The mean radius and kinetic energy of the relative motion of two trapped electrons, for l = 3

One particle moves in the 3D continuum with H = −½∇² + V, where V = 1/(4r) + r²/2. Its lowest state with angular momentum l = 3 is ψ, with energy E₀. Enclose the mean radius ⟨r⟩ and the kinetic energy ⟨T⟩, using trial functions that are r³ exp(−κr) times a polynomial of n terms. Bounds are rounded outwards. Widths are taken from the printed bounds; other table entries, intermediate steps and diagnostics use unrounded values.

The bound τ is rounded up, except where it multiplies another number. The table's energies E and the margin after “within” are rounded up too.

Dropping the repulsion leaves an oscillator, so the second l = 3 level is at least β = 13/2.

Take the radial trial function φ = g = r³ exp(−9r/4). Averages over the density g²r² are [rᵏ] = (k + 8)!/(40320×(9/2)ᵏ). Hφ = hg, with h = 37/(4r) − 81/32 + r²/2. So E = [h] = 333/64 − 81/32 + 20/9 = 2819/576 ≈ 4.8941, and [h²] = 110889/3584 − 26973/1024 + 6561/1024 + 37/2 − 45/4 + 1760/243 = 22207573/870912 ≈ 25.4992, which before rounding leaves the variance σ² ≈ 1.5470. By Temple and Eckart, φ's angle to ψ has tan θ ≤ τ = σ/(β − E) = 1.2438/1.6059 ≈ 0.77452.

A small angle alone does not bound an unbounded A. But expanding ⟨ψ|A|φ⟩ about either state shows that their means differ by at most τ(Δ + Δ_ψ), where Δ and Δ_ψ are the standard deviations of A in φ and ψ. For A = r, φ has ⟨A⟩ = 2 and ⟨A²⟩ = 40/9, so Δ = 0.6667. The gap limits ψ's spread: Aψ's excited part has the energy ½⟨A′²⟩, so Δ_ψ² ≤ ⟨A′²⟩/(2(β − E)) ≤ 0.5580². So ⟨A⟩ ≤ 2.000 + 0.7745×(0.6667 + 0.5580) ≈ 2.949. From below, A ≥ 0 is enough (Weinhold): ⟨A⟩ ≥ ⟨ψ|A|φ⟩²/2.000 ≥ (2.000 − 0.7745×0.6667)²/(2.000(1 + τ²)) ≈ 0.6879.

Take A = T. As V ≥ 0, the kinetic energy obeys T ≤ H. The error δ = φ − ψ cos θ has ‖δ‖² ≤ τ²/(1 + τ²) = 0.375 and, by Temple, ⟨δ|H − E₀|δ⟩ = E − E₀ ≤ σ²/(β − E) = 0.9634. So ⟨δ|T|δ⟩ ≤ (0.963 + 0.375×4.894) ≈ 2.80. In φ, ⟨A⟩ = 81/32 ≈ 2.531, and since √⟨A⟩ is a norm, cos θ √⟨A⟩ in ψ is within 1.68 of 1.591. That gives [0.0, 17.1].

Each row takes the round κ with the least τ, in a range set by a numerical estimate of ⟨r⟩, with round coefficients up to n = 2 and Ritz vectors beyond, all evaluated in exact rationals. The times leave out the search:
n | κ | ms | E | σ | τ | ⟨r⟩ in φ | in ψ | ⟨T⟩ in φ | in ψ
1 | 9/4 | 0.5 | 4.89410 | 1.24 | 0.775 | 2.000 | [0.68, 2.95] | 2.531 | [0.0, 17.1]
2 | 8/3 | 1 | 4.72045 | 0.648 | 0.364 | 2.141 | [1.51, 2.56] | 2.109 | [0.31, 6.20]
3 | 10/3 | 2 | 4.65376 | 0.404 | 0.219 | 2.098 | [1.78, 2.34] | 2.177 | [0.85, 4.30]
4 | 8/3 | 1 | 4.64281 | 0.333 | 0.180 | 2.094 | [1.84, 2.29] | 2.185 | [1.05, 3.85]
6 | 11/3 | 2 | 4.62929 | 0.0910 | 0.0487 | 2.080 | [2.02, 2.13] | 2.215 | [1.86, 2.61]
8 | 11/3 | 4 | 4.62851 | 0.0312 | 0.0167 | 2.079 | [2.061, 2.096] | 2.218 | [2.09, 2.35]
12 | 9/2 | 6 | 4.62844 | 0.00155 | 0.000830 | 2.0786 | [2.0778, 2.0795] | 2.218 | [2.211, 2.225]

The last intervals are 0.082% and 0.63% of their middles wide. Finite differences (uncertified) give ⟨r⟩ = 2.079 and ⟨T⟩ = 2.218, and the rest of the spectrum from 6.62, so β keeps 94% of the gap. The worked φ's true tan θ is 0.24, against 0.78. For ⟨r⟩, the true Δ_ψ is 0.494, against the last row's bound of 0.517.